Three-index conditions on a few orbitals: triplet V₂, (8e, 10o)

The bond length is set to 1.77 Å. H is the Coulomb Hamiltonian of 8 electrons in the 10 natural orbitals of a ³B₁g CASSCF/def2-SVP solution, with 19 inner orbitals (6 ag, 2 b₂g, 2 b₃g, 5 b₁u, 2 b₂u, 2 b₃u) kept full. This finite model is defined by its integrals in double precision, and its lower bounds say nothing about the continuum.

Orbitals (D2h labels; main atomic weights):
1 (b₂u), 2 (b₃u): π; V 3d 98%
3 (ag): σ; V 3d 98%
4 (ag), 5 (b₁g): δ; V 3d 100%
6 (b₁u): σ*; V 3d 95%
7 (b₂g), 8 (b₃g): π*; V 3d 95%
9 (au), 10 (b₁u): δ*; V 3d 99%

The determinant Φ with occupations |2221100000⟩ and unpaired spins up lies at −1885.0300 hartree. E is H's lowest triplet eigenvalue, in millihartree (mEh) from there, and −E will be called the correlation energy. On which orbitals must T1 and T2′ be imposed to mend the DQG lower bound?

Energy bounds are rounded outwards (lower ones down, upper ones up). The gaps and percentages that follow come from the printed numbers.

⟨H⟩ is linear in the one- and two-electron density matrices (the moments), so its minimum under conditions that every state obeys is a lower bound, here certified in interval arithmetic. The minimizing moments are called the optimum. With annihilators a, occupations n = a†a and their total N, ⟨B†B⟩ ≥ 0 for any linear combination B of monomials aa (D), a†a† (Q) or a†a (G). For aaa (T1) or a†aa (T2), the three-electron terms cancel in ⟨B†B + BB†⟩ ≥ 0. T2′ is ⟨B†B + CC†⟩ ≥ 0, where C is of type a†aa and B adds single annihilators to it. With S_z = S = 1, the sum rules are ⟨X(N↑ − 5)⟩ = ⟨X(N↓ − 3)⟩ = ⟨XS₊⟩ = 0 for X = 1 or a†a.

Full CI (2,610 ³B₁g functions) gives a state Ψ with the leading weights |2221100000⟩ 0.726, |2220000011⟩ 0.041, |2111111000⟩ 0.019, |1211110100⟩ 0.019, |2201120000⟩ 0.016, |1121101100⟩ 0.012 and occupations 1.851, 1.851, 1.837, 0.900, 0.900, 0.152, 0.133, 0.133, 0.122, 0.122. Another triplet lies only about 29 mEh higher, so an optimum may resemble a mixture of states more than Ψ. Ψ proves E ≤ −443.98 and is numerically exact, so a lower bound's gap to that is its own slack. DQG gives E ≥ −493.3 in 1.5 s, a gap of 49.32 mEh, or 11% of the correlation energy.

Restricted to k orbitals, T1 and T2′ are matrices with one row for each operator, or C(2k,3) + 2k C(2k,2) + 2k rows. The DQG optimum, with (uncertified) occupations 1.727, 1.727, 1.613, 1.003, 1.003, 0.172, 0.159, 0.159, 0.218, 0.218, violates them by over 10⁻⁵ on 5 of the 45 pairs, 40 of the 120 triples and 130 of the 210 quadruples of orbitals. An eigenvalue is the least value of a condition's mean square over B with coefficients of norm 1. Each line below adds the conditions on one of the most violated sets to DQG, or on all sets of a size at once, as separate matrices.
orbitals | rows | lowest eigenvalue | E ≥ | DQG gap closed
{3,6} | 32 | −0.031 | −493.0 | 0.6%
{4,10} | 32 | −0.031 | −493.2 | 0.2%
{4,5,9} | 116 | −0.034 | −493.1 | 0.4%
{4,5,10} | 116 | −0.034 | −493.1 | 0.4%
{3,6,9} | 116 | −0.033 | −492.9 | 0.8%
{4,5,9,10} | 288 | −0.039 | −492.0 | 2.6%
{3,4,6,10} | 288 | −0.038 | −492.3 | 2.0%
{3,5,6,9} | 288 | −0.038 | −492.3 | 2.0%
{3,4,5,9} | 288 | −0.037 | −493.1 | 0.4%
all pairs | 1440 | – | −492.8 | 1.0%

Now grow the best of those quadruples, 4, 5 [δ] and 9, 10 [δ*], by adding each time the orbital that exposes the lowest eigenvalue. The DQG optimum violates T1 on the set. For B = a₉↑a₅↓a₅↑ (braces are anticommutators), {B†, B} = n₅↑n₅↓n₉↑ + (1−n₅↑)(1−n₅↓)(1−n₉↑) = 1 − n₅↑ − n₅↓ − n₉↑ + n₅↑n₅↓ + n₅↑n₉↑ + n₅↓n₉↑ has the mean 0.010 in Ψ, but −0.031 in that optimum.
The DQG optimum violates T2′ on the set. Take B₁ = a†₄↑a₉↓a₉↑ and B₂ = a†₁₀↑a₉↓a₅↑.
rounded mean of | Ψ | DQG
{B₁†, B₁} = (1−n₄↑)n₉↑n₉↓ + n₄↑(1−n₉↑)(1−n₉↓) = n₄↑ − n₄↑n₉↑ − n₄↑n₉↓ + n₉↑n₉↓ | 0.839 | 0.783
{B₂†, B₂} = n₅↑n₉↓(1−n₁₀↑) + (1−n₅↑)(1−n₉↓)n₁₀↑ | 0.074 | 0.057
{B₁†, B₂} = [n₉↓ + (1−n₉↓)]a†₉↑a†₁₀↑a₅↑a₄↑ = a†₉↑a†₁₀↑a₅↑a₄↑ | 0.221 | 0.241
In the last column the cross term's size exceeds the Cauchy–Schwarz limit √(0.783×0.057) = 0.211. For B = B₁ − 3B₂, ⟨B†B + BB†⟩ = 0.783 + 9×0.057 − 6×0.241 = −0.150, against 0.179 in Ψ. With 288 rows on {4,5,9,10} (1.7 s), E ≥ −492.0: 2.6% of the DQG gap is closed.

Adding orbital 1, 2, 3, 6, 7 or 8 would expose an eigenvalue of −0.0022, −0.0022, −0.013, −0.0026, −0.0063 or −0.0063, so 3 [σ] is next. The previous optimum violates T1 on the enlarged set. Take B₁ = a₉↑a₃↓a₃↑ and B₂ = a₉↑a₅↓a₅↑.
rounded mean of | Ψ | optimum
{B₁†, B₁} = n₃↑n₃↓n₉↑ + (1−n₃↑)(1−n₃↓)(1−n₉↑) = 1 − n₃↑ − n₃↓ − n₉↑ + n₃↑n₃↓ + n₃↑n₉↑ + n₃↓n₉↑ | 0.0985 | 0.0901
{B₂†, B₂} = n₅↑n₅↓n₉↑ + (1−n₅↑)(1−n₅↓)(1−n₉↑) | 0.0102 | 0.0014
{B₁†, B₂} = [n₉↑ + (1−n₉↑)]a†₃↑a†₃↓a₅↓a₅↑ = a†₃↑a†₃↓a₅↓a₅↑ | 0.0028 | −0.0170
In the last column the cross term's size exceeds the Cauchy–Schwarz limit √(0.0901×0.0014) = 0.0112. For B = B₁ + 4B₂, ⟨B†B + BB†⟩ = 0.0901 + 16×0.0014 − 8×0.0170 = −0.0235, against 0.2841 in Ψ. With 580 rows on {3,4,5,9,10} (1.5 s), E ≥ −491.8: 3.0% of the DQG gap is closed.

Adding orbital 1, 2, 6, 7 or 8 would expose an eigenvalue of −0.0075, −0.0075, −0.037, −0.0072 or −0.0072, so 6 [σ*] is next. The previous optimum violates T1 on the enlarged set. For B = a₆↑a₃↓a₃↑, {B†, B} = n₃↑n₃↓n₆↑ + (1−n₃↑)(1−n₃↓)(1−n₆↑) = 1 − n₃↑ − n₃↓ − n₆↑ + n₃↑n₃↓ + n₃↑n₆↑ + n₃↓n₆↑ has the mean 0.006 in Ψ, but −0.027 in that optimum.
The previous optimum violates T2′ on the enlarged set. For B = a†₅↓a₆↑a₃↑, {B†, B} = n₃↑(1−n₅↓)n₆↑ + (1−n₃↑)n₅↓(1−n₆↑) = n₅↓ − n₃↑n₅↓ + n₃↑n₆↑ − n₅↓n₆↑ has the mean 0.012 in Ψ, but −0.012 in that optimum. With 1,024 rows on {3,4,5,6,9,10} (2.1 s), E ≥ −488.8: 9.1% of the DQG gap is closed.

Adding orbital 1, 2, 7 or 8 would expose an eigenvalue of −0.013, −0.013, −0.013 or −0.013, so 7 [π*] is next. With 1,652 rows on {3,4,5,6,7,9,10} (2.5 s), E ≥ −488.3: 10% of the DQG gap is closed.

Adding orbital 1, 2 or 8 would expose an eigenvalue of −0.016, −0.037 or −0.020, so 2 [π] is next. The previous optimum violates T1 on the enlarged set. For B = a₇↑a₂↓a₂↑, {B†, B} = n₂↑n₂↓n₇↑ + (1−n₂↑)(1−n₂↓)(1−n₇↑) = 1 − n₂↑ − n₂↓ − n₇↑ + n₂↑n₂↓ + n₂↑n₇↑ + n₂↓n₇↑ has the mean 0.004 in Ψ, but −0.007 in that optimum.
The previous optimum violates T2′ on the enlarged set. Take B₁ = a†₇↑a₆↓a₆↑ and B₂ = a†₂↑a₆↓a₃↑.
rounded mean of | Ψ | optimum
{B₁†, B₁} = n₆↑n₆↓(1−n₇↑) + (1−n₆↑)(1−n₆↓)n₇↑ = n₇↑ + n₆↑n₆↓ − n₆↑n₇↑ − n₆↓n₇↑ | 0.065 | 0.083
{B₂†, B₂} = (1−n₂↑)n₃↑n₆↓ + n₂↑(1−n₃↑)(1−n₆↓) | 0.042 | 0.037
{B₁†, B₂} = [n₆↓ + (1−n₆↓)]a†₂↑a†₆↑a₇↑a₃↑ = a†₂↑a†₆↑a₇↑a₃↑ | 0.043 | 0.061
In the last column the cross term's size exceeds the Cauchy–Schwarz limit √(0.083×0.037) = 0.055. For B = 2B₁ − 3B₂, ⟨B†B + BB†⟩ = 4×0.083 + 9×0.037 − 12×0.061 = −0.067, against 0.122 in Ψ. With 2,496 rows on {2,3,4,5,6,7,9,10} (4.4 s), E ≥ −482.7: 21% of the DQG gap is closed.

Adding orbital 1 or 8 would expose an eigenvalue of −0.033 or −0.026, so 1 [π] is next. With 3,588 rows on {1,2,3,4,5,6,7,9,10} (11 s), E ≥ −478.8: 29% of the DQG gap is closed.

Orbital 8 [π*] comes last. With 4,960 rows on {1,2,3,4,5,6,7,8,9,10} (24 s), E ≥ −453.39: 81% of the DQG gap is closed, and 9.41 mEh (2.1% of the correlation energy) is left.